Rydberg blockade on a 20-site fragment of the simple cubic lattice, at detuning Δ = 4

Among 20 atoms, the blockaded pairs are 1–2, 1–6, 2–7, 3–4, 3–7, 3–11, 4–8, 4–12, 5–6, 5–9, 5–13, 6–7, 6–10, 6–14, 7–8, 7–15, 8–16, 9–10, 9–17, 10–18, 11–12, 11–15, 12–16, 13–14, 13–17, 14–15, 14–18, 14–19, 15–16, 15–20, 17–18, 19–20. No such pair may be doubly excited. In units of half the Rabi frequency, H = −Σ σˣᵢ − Δk on the allowed configurations, where k counts excited atoms and Δ = 4. Bound the lowest energy E₀.

Bounds, including those on Hψ/ψ, ⟨k⟩ and the cliques' levels, are rounded outwards (lower ones down, upper ones up). Widths come from the printed bounds.

Keeping the blockade only inside the cliques {1,2}, {3,11}, {4,8}, {5,13}, {6,7}, {9,10}, {12,16}, {14,19}, {15,20}, {17,18} enlarges the space, which can only lower the energy. Each clique is then a superatom whose drive grows as √size, with lowest level −(4 + √(16 + 4×2))/2 > −4.45, so E₀ ≥ −10×4.45 = −44.5.

Off-diagonal elements are ≤ 0, so E₀ ≥ min Hψ/ψ for any ψ > 0 (Barta). The N(k) configurations with k excitations leave at most F(k) atoms free to be excited. Take ψ = 2.2ᵏ. Then Hψ/ψ (last column) is lowest for an excited set that leaves the most free:
k | N | such a set | its free atoms | F | −k/2.2 − 4k − 2.2F ≥
0 | 1 | {} | {1…20} | 20 | −44
1 | 20 | {1} | {3,4,5,7…20} | 17 | −41.86
2 | 158 | {1,5} | {3,4,7,8,10,11,12,14…20} | 14 | −39.71
3 | 644 | {3,8,12} | {1,2,5,6,9,10,13,14,15,17,18,19,20} | 13 | −41.97
4 | 1486 | {1,5,10,17} | {3,4,7,8,11,12,14,15,16,19,20} | 11 | −42.02
5 | 2008 | {1,4,7,11,16} | {5,9,10,13,14,17,18,19,20} | 9 | −42.08
6 | 1602 | {1,4,7,11,16,20} | {5,9,10,13,14,17,18} | 7 | −42.13
7 | 756 | {1,3,5,8,10,12,17} | {14,15,19,20} | 4 | −39.99
8 | 212 | {1,4,5,7,10,11,16,17} | {14,19,20} | 3 | −42.24
9 | 32 | {1,4,5,7,10,11,14,16,17} | {20} | 1 | −42.3
10 | 2 | {1,4,5,7,10,11,14,16,17,20} | {} | 0 | −44.55
So this ψ gives E₀ ≥ −44.55. From above, ψ = 6.3ᵏ weights the rows by N×39.69ᵏ, mostly k = 8 (4.6%), k = 9 (27.3%) and k = 10 (67.7%). The unrounded weights give ⟨k⟩ ≥ 9.622, so E₀ ≤ −(4 + 2/6.3)⟨k⟩ ≤ −41.54.

Now let ψ be any function of k. Barta gives E₀ ≥ −42.85 if every ratio r(k) = ψ(k+1)/ψ(k) has F(k)r(k) ≤ 42.85 − 4k − k/r(k−1). Rounding each down:
  r(0) = 42.85/20 → 2.142
  r(1) = (42.85 − 4 − 1/2.142)/17 → 2.257
  r(2) = (42.85 − 8 − 2/2.257)/14 → 2.425
  r(3) = (42.85 − 12 − 3/2.425)/13 → 2.277
  r(4) = (42.85 − 16 − 4/2.277)/11 → 2.281
  r(5) = (42.85 − 20 − 5/2.281)/9 → 2.295
  r(6) = (42.85 − 24 − 6/2.295)/7 → 2.319
  r(7) = (42.85 − 28 − 7/2.319)/4 → 2.957
  r(8) = (42.85 − 32 − 8/2.957)/3 → 2.714
  r(9) = (42.85 − 36 − 9/2.714)/1 → 3.533
and finally 42.85 − 40 − 10/3.533 ≈ 0.020 ≥ 0. This is a tridiagonal eigenproblem with squared off-diagonals (k+1)F(k) = 20, 34, 42, 52, 55, 54, 49, 32, 27, 10. Rayleigh's upper bound replaces F(k) by its mean (k+1)N(k+1)/N(k), giving 20, 2²×158/20 ≈ 31.6, 3²×644/158 ≈ 36.7, 4²×1486/644 ≈ 36.9, 5²×2008/1486 ≈ 33.8, 6²×1602/2008 ≈ 28.7, 7²×756/1602 ≈ 23.1, 8²×212/756 ≈ 17.9, 9²×32/212 ≈ 12.2, 10²×2/32 ≈ 6.25.

Barta's and Rayleigh's bounds, each optimized separately, with parameters counted after symmetry and widths relative to the 2.362 that driving provably gains below −40:
  ψ(k), from the two tridiagonal eigenvalues (10 parameters): [−42.8404, −41.5493], 55%
  a factor per excited atom (4 parameters): [−44.4949, −41.9719], 107%
  × a function of k (13 parameters): [−42.8212, −41.9728], 36%
  × a factor per free atom (17 parameters, 0.3 s): [−42.3798, −42.3481], 1.3%
  × second-neighbour pair factors (25 parameters, 0.1 s): [−42.3728, −42.3495], 0.99%
  eigenvector (all 6921 configurations): [−42.3621, −42.3620]

Eigenvectors also give E₀ ≥ −40.0019 at Δ = 3.75 and −44.7365 at 4.25. By concavity in Δ, the ground state's ⟨k⟩ lies between 4(42.362 − 40.0019) = 9.4404 and 4(44.7365 − 42.362) = 9.498. So a measurement finds one of the 2 maximum independent sets with probability ≥ ⟨k⟩ − 9 ≥ 0.4404 (numerically 0.58).